From DQG towards DQG+T1+T2, one inequality at a time: quinoxaline (C₈H₆N₂), (8e, 8o)

The model geometry is planar C2v, with these bond lengths in Å: C1–C2 1.41; C1–C8, C2–C3 1.37; C3–C4, C7–C8 1.41; C4–N1, C7–N2 1.35; C4–C7 1.42; C5–N1, C6–N2 1.30; C5–C6 1.41; C1–H1, C2–H2 1.08; C3–H3, C8–H6 1.08; C5–H4, C6–H5 1.08. Angles: C7–C4–C3 119°, N1–C4–C3 120°, H3–C3–C4 118°, H2–C2–C3 120°, H4–C5–N1 117°. H is the Coulomb Hamiltonian of 8 electrons in the 8 natural orbitals of a ¹A₁ CASSCF/6-31G solution, with 30 inner orbitals (14 a₁, 2 a₂, 2 b₁, 12 b₂) kept full. This finite model is defined by its integrals in double precision, and its lower bounds say nothing about the continuum.

Orbitals (C2v labels; main atomic weights):
1 (a₁): σ(C–C, C–H); C5/C6 2s 42%, C5/C6 2p 36%
2 (b₂): σ(C5–H4, C6–H5); H4/H5 1s 45%, C5/C6 2p 37%
3 (a₁): σ(C–C, C–H); C5/C6 2p 75%, H4/H5 1s 21%
4 (b₁): π(C5–C6); C5/C6 2p 77%, N 2p 13%
5 (a₂): π*(C5–C6); C5/C6 2p 76%, N 2p 10%
6 (b₂): σ*(C–C, C–H); C5/C6 2s 53%, C5/C6 2p 25%
7 (a₁): σ*(C5–H4, C6–H5); H4/H5 1s 56%, C5/C6 2p 23%
8 (b₂): σ*(C–C, C–H); C5/C6 2p 60%, H4/H5 1s 34%

The determinant Φ with occupations |22220000⟩ lies at −415.1581 hartree. E is H's lowest singlet eigenvalue, in millihartree (mEh) from there, and −E will be called the correlation energy. Starting from the DQG lower bound, how much does each short violated inequality of type T1 or T2 buy?

Energy bounds are rounded outwards (lower ones down, upper ones up). The gaps and percentages that follow come from the printed numbers.

⟨H⟩ is linear in the one- and two-electron density matrices (the moments), so its minimum under conditions that every state obeys is a lower bound, here certified in interval arithmetic. The minimizing moments are called the optimum. With annihilators a, occupations n = a†a and their total N, ⟨B†B⟩ ≥ 0 for any linear combination B of monomials aa (D), a†a† (Q) or a†a (G). For aaa (T1) or a†aa (T2), the three-electron terms cancel in ⟨B†B + BB†⟩ ≥ 0. The moments are spin-invariant, and obey the sum rules ⟨X(N − 8)⟩ = ⟨XS_z⟩ = 0 for X = 1 or a†a.

Full CI (480 ¹A₁ functions) gives a state Ψ with the leading weights |22220000⟩ 0.959, |22202000⟩ 0.0075, |21120011⟩ 0.0038, |12211100⟩ 0.0034, |22111001⟩ 0.0034, |11220110⟩ 0.0026 and occupations 1.985, 1.981, 1.978, 1.974, 0.027, 0.020, 0.019, 0.017. Ψ proves E ≤ −76.7286 and is numerically exact, so a lower bound's gap to that is its own slack. DQG gives E ≥ −84.01, a gap of 9.5% of the correlation energy, and DQG+T1+T2 gives E ≥ −76.9087 (0.23%, in 1.8 s). Each step below finds a few monomials that expose a violation in the last optimum, imposes the condition on all their combinations (a small block of its matrix), and minimizes again. Progress is given as a share of the way from DQG to DQG+T1+T2. Moments are uncertified, and those of the DQG optimum include the occupations 1.981, 1.978, 1.978, 1.969, 0.031, 0.021, 0.023, 0.020.

Step 1. The optimum violates T1 on orbitals 3 [σ(C–C, C–H)], 6 [σ*(C–C, C–H)], 7 [σ*(C5–H4, C6–H5)] and 8 [σ*(C–C, C–H)]. Take B₁ = a₇↓a₆↑a₃↑ and B₂ = a₈↑a₇↓a₃↑ (braces are anticommutators).
rounded mean of | Ψ | DQG
{B₁†, B₁} = n₃↑n₆↑n₇↓ + (1−n₃↑)(1−n₆↑)(1−n₇↓) = 1 − n₃↑ − n₆↑ − n₇↓ + n₃↑n₆↑ + n₃↑n₇↓ + n₆↑n₇↓ | 0.0076 | 0.0048
{B₂†, B₂} = n₃↑n₇↓n₈↑ + (1−n₃↑)(1−n₇↓)(1−n₈↑) | 0.0054 | 0.0011
{B₁†, B₂} = −[n₃↑n₇↓ − (1−n₃↑)(1−n₇↓)]a†₆↑a₈↑ = (1 − n₃↑ − n₇↓)a†₆↑a₈↑ | −0.0039 | −0.0047
In the last column the cross term's size exceeds the Cauchy–Schwarz limit √(0.0048×0.0011) = 0.0023. For B = B₁ + B₂, ⟨B†B + BB†⟩ = 0.0048 + 0.0011 − 2×0.0047 = −0.0035, against 0.0052 in Ψ. Then E ≥ −83.94, up by 0.07, and 1.0% of the way.

Step 2. The optimum violates T1 on orbitals 2 [σ(C5–H4, C6–H5)], 4 [π(C5–C6)], 5 [π*(C5–C6)] and 7 [σ*(C5–H4, C6–H5)]. Take B₁ = a₇↑a₄↓a₄↑ and B₂ = a₅↑a₄↑a₂↓.
rounded mean of | Ψ | after step 1
{B₁†, B₁} = n₄↑n₄↓n₇↑ + (1−n₄↑)(1−n₄↓)(1−n₇↑) = 1 − n₄↑ − n₄↓ − n₇↑ + n₄↑n₄↓ + n₄↑n₇↑ + n₄↓n₇↑ | 0.0168 | 0.0151
{B₂†, B₂} = n₂↓n₄↑n₅↑ + (1−n₂↓)(1−n₄↑)(1−n₅↑) | 0.0012 | 0.0005
{B₁†, B₂} = −[n₄↑ + (1−n₄↑)]a†₄↓a†₇↑a₅↑a₂↓ = −a†₄↓a†₇↑a₅↑a₂↓ | 0.0026 | 0.0053
In the last column the cross term's size exceeds the Cauchy–Schwarz limit √(0.0151×0.0005) = 0.0027. For B = B₁ − 2B₂, ⟨B†B + BB†⟩ = 0.0151 + 4×0.0005 − 4×0.0053 = −0.0041, against 0.0112 in Ψ. Then E ≥ −83.90, up by 0.04, and 1.5% of the way.

Step 3. The optimum violates T1 on orbitals 4 [π(C5–C6)], 5 [π*(C5–C6)] and 7 [σ*(C5–H4, C6–H5)]. Take B₁ = a₇↓a₇↑a₅↑ and B₂ = a₅↑a₄↓a₄↑.
rounded mean of | Ψ | after step 2
{B₁†, B₁} = n₅↑n₇↑n₇↓ + (1−n₅↑)(1−n₇↑)(1−n₇↓) = 1 − n₅↑ − n₇↑ − n₇↓ + n₅↑n₇↑ + n₅↑n₇↓ + n₇↑n₇↓ | 0.9728 | 0.9757
{B₂†, B₂} = n₄↑n₄↓n₅↑ + (1−n₄↑)(1−n₄↓)(1−n₅↑) | 0.0006 | −0.0001
{B₁†, B₂} = [n₅↑ + (1−n₅↑)]a†₇↑a†₇↓a₄↓a₄↑ = a†₇↑a†₇↓a₄↓a₄↑ | −0.0038 | 0.0312
The last column's −0.0001 for B₂ is already impossible, and the cross term makes it worse. For B = B₁ − 19B₂, ⟨B†B + BB†⟩ = 0.9757 − 361×0.0001 − 38×0.0312 = −0.2460, against 1.3338 in Ψ. Then E ≥ −83.88, up by 0.02, and 1.8% of the way.

Step 4. The optimum violates T1 on orbitals 1 [σ(C–C, C–H)], 4 [π(C5–C6)] and 5 [π*(C5–C6)]. For B = a₅↑a₄↑a₁↑, {B†, B} = n₁↑n₄↑n₅↑ + (1−n₁↑)(1−n₄↑)(1−n₅↑) = 1 − n₁↑ − n₄↑ − n₅↑ + n₁↑n₄↑ + n₁↑n₅↑ + n₄↑n₅↑ has the mean 0.0005 in Ψ, but −0.0008 in that optimum. Then E ≥ −83.86, up by 0.02, and 2.1% of the way.

Step 5. The optimum violates T2 on orbitals 4 [π(C5–C6)], 5 [π*(C5–C6)] and 6 [σ*(C–C, C–H)]. Take B₁ = a†₅↓a₆↑a₄↑ and B₂ = a†₆↓a₅↑a₄↑.
rounded mean of | Ψ | after step 4
{B₁†, B₁} = n₄↑(1−n₅↓)n₆↑ + (1−n₄↑)n₅↓(1−n₆↑) = n₅↓ − n₄↑n₅↓ + n₄↑n₆↑ − n₅↓n₆↑ | 0.0152 | 0.0134
{B₂†, B₂} = n₄↑n₅↑(1−n₆↓) + (1−n₄↑)(1−n₅↑)n₆↓ | 0.0009 | −0.0003
{B₁†, B₂} = −[n₄↑ + (1−n₄↑)]a†₆↑a†₆↓a₅↓a₅↑ = −a†₆↑a†₆↓a₅↓a₅↑ | −0.0022 | −0.0033
The last column's −0.0003 for B₂ is already impossible, and the cross term makes it worse. For B = B₁ + 3B₂, ⟨B†B + BB†⟩ = 0.0134 − 9×0.0003 − 6×0.0033 = −0.0091, against 0.0101 in Ψ. Then E ≥ −83.83, up by 0.03, and 2.5% of the way.

Step 6. The optimum violates T1 on orbitals 3 [σ(C–C, C–H)], 6 [σ*(C–C, C–H)], 7 [σ*(C5–H4, C6–H5)] and 8 [σ*(C–C, C–H)]. Take B₁ = a₇↑a₆↑a₃↑ and B₂ = a₈↑a₇↑a₃↑.
rounded mean of | Ψ | after step 5
{B₁†, B₁} = n₃↑n₆↑n₇↑ + (1−n₃↑)(1−n₆↑)(1−n₇↑) = 1 − n₃↑ − n₆↑ − n₇↑ + n₃↑n₆↑ + n₃↑n₇↑ + n₆↑n₇↑ | 0.0054 | 0.0044
{B₂†, B₂} = n₃↑n₇↑n₈↑ + (1−n₃↑)(1−n₇↑)(1−n₈↑) | 0.0026 | −0.0003
{B₁†, B₂} = −[n₃↑n₇↑ − (1−n₃↑)(1−n₇↑)]a†₆↑a₈↑ = (1 − n₃↑ − n₇↑)a†₆↑a₈↑ | −0.0021 | −0.0022
The last column's −0.0003 for B₂ is already impossible, and the cross term makes it worse. For B = B₁ + 2B₂, ⟨B†B + BB†⟩ = 0.0044 − 4×0.0003 − 4×0.0022 = −0.0056, against 0.0074 in Ψ. Then E ≥ −83.80, up by 0.03, and 3.0% of the way.

Step 7. The optimum violates T2 on orbitals 2 [σ(C5–H4, C6–H5)], 4 [π(C5–C6)] and 5 [π*(C5–C6)]. Take B₁ = a†₅↓a₄↑a₂↑ and B₂ = a†₂↓a₅↑a₄↑.
rounded mean of | Ψ | after step 6
{B₁†, B₁} = n₂↑n₄↑(1−n₅↓) + (1−n₂↑)(1−n₄↑)n₅↓ = n₅↓ + n₂↑n₄↑ − n₂↑n₅↓ − n₄↑n₅↓ | 0.9732 | 0.9732
{B₂†, B₂} = (1−n₂↓)n₄↑n₅↑ + n₂↓(1−n₄↑)(1−n₅↑) | 0.0009 | 0.0000
{B₁†, B₂} = [n₄↑ + (1−n₄↑)]a†₂↑a†₂↓a₅↓a₅↑ = a†₂↑a†₂↓a₅↓a₅↑ | −0.0129 | −0.0316
In the last column B₂ has a mean square of about zero, which by Cauchy–Schwarz leaves no room for such a cross term. For B = B₁ + 19B₂, ⟨B†B + BB†⟩ = 0.9732 + 361×0.0000 − 38×0.0316 = −0.2276, against 0.8079 in Ψ. Then E ≥ −83.76, up by 0.04, and 3.5% of the way.

Step 8. The optimum violates T2 on orbitals 3 [σ(C–C, C–H)], 4 [π(C5–C6)] and 5 [π*(C5–C6)]. For B = a†₃↑a₅↑a₄↑, {B†, B} = (1−n₃↑)n₄↑n₅↑ + n₃↑(1−n₄↑)(1−n₅↑) = n₃↑ − n₃↑n₄↑ − n₃↑n₅↑ + n₄↑n₅↑ has the mean 0.0011 in Ψ, but −0.0005 in that optimum. Then E ≥ −83.75, up by 0.01, and 3.7% of the way.

Some later steps, taken in the same way:
step | type | the block's lowest eigenvalue | E ≥ | of the way | gap over −E
10 | T1 | −0.0013 | −83.62 | 5.5% | 9.0%
15 | T2 | −0.00083 | −83.43 | 8.2% | 8.7%
20 | T1 | −0.00063 | −83.23 | 11% | 8.5%
30 | T1 | −0.00072 | −83.03 | 14% | 8.2%
40 | T1 | −0.00043 | −82.68 | 19% | 7.8%

At step 10, withdrawing the block of step 1, 2, 3, 4, 5, 6, 7 or 8 would cost under 0.01, under 0.01, 0.04, 0.05, 0.03, 0.03, under 0.01 or under 0.01 mEh. After step 40, the whole matrices still have an eigenvalue of −0.0030 in T1 and −0.0041 in T2.